The best order of 7 unequal inverse-square repellers on a ring

7 classical particles move on a circle of radius 1: 3 of kind A (charge q = 1), 1 of kind B (charge q = 2), 1 of kind C (charge q = 3), 1 of kind D (charge q = 4) and 1 of kind E (charge q = 6). A pair at chord distance r adds qq′/r². Find the order in the ground state, and enclose its energy E₀.

Bounds, including the cost of other orders, are rounded outwards (lower ones down, upper ones up), and the closest rival's energy down and its slack up. Percentages come from the printed bounds.

Clusters first. Each pair is best off diametrically opposite, which gives AA 3 × 0.25, AB 3 × 0.5, AC 3 × 0.75, AD 3 × 1, AE 3 × 1.5, BC 1 × 1.5, BD 1 × 2, BE 1 × 3, CD 1 × 3, CE 1 × 4.5, DE 1 × 6. So E₀ ≥ 32. The sum of a triple's three such pair energies has the minimum (certified as below) AAA 1.000 (×1), AAB 1.640 (×3), AAC 2.250 (×3), AAD 2.843 (×3), AAE 4.000 (×3), ABC 3.547 (×3), ABD 4.448 (×3), ABE 6.204 (×3), ACD 5.977 (×3), ACE 8.311 (×3), ADE 10.364 (×3), BCD 8.552 (×1), BCE 11.638 (×1), BDE 14.186 (×1), CDE 17.770 (×1). Each pair lies in 5 triples, and dividing the total by 5 gives E₀ ≥ 40.37. The 35 clusters of 4, divided by 10, give 48.48. The 21 clusters of 5, divided by 10, give 56.72.

In a fixed cyclic order a pair's angle θ stays between 0 and 2π, and with r = 2 sin(θ/2) its energy has a second derivative of at least (1/8)qq′. Under shifts δ with Σqδ = 0, the pairs' Taylor terms ½ × (1/8)qq′(δ − δ′)² add up to (9/8)Σqδ², as Σq = 18. So trial angles with net torques G (per radian) bound their whole order by E ≥ E_trial − Σ (2/9)G²/q. Take ABDACAE at 0, 41.4, 100.8, 151.2, 197.4, 244.2, 302.4 degrees. For each later particle, a row gives the distance, the pair energy and the torque on that particle, each calculated from the angles.
A₁ | 0.707, 4.00178, 10.59 | 1.541, 1.68438, 1.393 | 1.937, 0.26648, 0.068 | 1.977, 0.76756, −0.117 | 1.694, 0.34838, −0.219 | 0.964, 6.4631, −11.756
B₂ | 0.991, 8.14733, 14.284 | 1.636, 0.74697, 0.525 | 1.956, 1.56777, 0.333 | 1.961, 0.52033, −0.105 | 1.521, 5.18836, −4.431
D₃ | 0.852, 5.51608, 11.722 | 1.493, 5.38147, 4.795 | 1.899, 1.10937, 0.367 | 1.965, 6.21834, −1.186
A₄ | 0.785, 4.87239, 11.423 | 1.451, 0.47513, 0.451 | 1.937, 1.59889, 0.411
C₅ | 0.794, 4.75507, 10.988 | 1.587, 7.14956, 5.486
A₆ | 0.973, 6.3419, 11.394
particle | G | slack
A₁ | 0.041 | 0.00037
B₂ | −0.016 | 2.8×10⁻⁵
D₃ | −0.021 | 2.5×10⁻⁵
A₄ | 0.03 | 0.00020
C₅ | −0.04 | 0.00012
A₆ | 0.088 | 0.0017
E₇ | −0.082 | 0.00025
The rows' pair energies sum to 13.53168 + 16.17076 + 18.22526 + 6.94641 + 11.90463 + 6.3419. The minimum for ABDACAE is therefore in [73.1179, 73.1207].

trial for ABDACAE | lower | upper | gap/E₀
equal spacing | 9 | 76 | 92%
equilibrium rounded to 5° | 66.5 | 73.3 | 9.3%
equilibrium rounded to 1° | 72.94 | 73.13 | 0.26%
equilibrium rounded to 0.1° | 73.1179 | 73.1207 | 0.0038%
Measured from the final upper bound, the cluster bounds leave 56%, 45%, 34% and 22%.

The closest rival, ABCADAE, taken at 0, 41.1, 95.4, 141.5, 191.9, 243.7, 302.5, has the torques −0.031, 0.109, −0.097, −0.012, 0.043, −0.009, −0.004, so it can't go below its energy less its slack, 73.1435 − 0.0024 = 73.1411. Certifying all 60 orders (up to rotation and reflection) at their equilibria, in interval arithmetic, took 0.1 s. The table has the lowest 14 and the highest two.
rank | order | spacings, each to the nearest degree | E, at least
1 | ABDACAE | 41, 59, 50, 46, 47, 58, 58 | 73.12057
2 | ABCADAE | 41, 54, 46, 50, 52, 59, 57 | 73.1434
3 | ABCAEAD | 40, 54, 47, 58, 59, 52, 50 | 73.1959
4 | ABEACAD | 41, 68, 58, 47, 46, 50, 50 | 73.244
5 | AADBCAE | 34, 50, 60, 55, 47, 58, 57 | 73.253
6 | ABDAEAC | 40, 59, 52, 59, 58, 47, 45 | 73.279
7 | ABEADAC | 41, 67, 59, 52, 50, 46, 45 | 73.352
8 | ABADCAE | 41, 40, 50, 66, 47, 58, 57 | 73.360
9 | AACBDAE | 33, 45, 55, 60, 52, 59, 57 | 73.369
10 | AADACBE | 34, 50, 50, 46, 55, 68, 57 | 73.374
11 | AADCBAE | 34, 50, 66, 55, 41, 57, 57 | 73.405
12 | ABACDAE | 41, 40, 45, 66, 52, 59, 57 | 73.472
13 | AACDBAE | 33, 45, 66, 60, 41, 58, 57 | 73.487
14 | AACADBE | 33, 45, 46, 50, 60, 68, 57 | 73.529
59 | AAABCED | 32, 31, 39, 54, 75, 81, 49 | 75.14
60 | AAABDEC | 32, 31, 39, 59, 81, 74, 44 | 75.26
The first equilibrium's energy is at most 73.12058. So 73.12057 ≤ E₀ ≤ 73.12058, and the ground state is ABDACAE. Any inequivalent order costs at least 0.022 more, about 0.030% of E₀.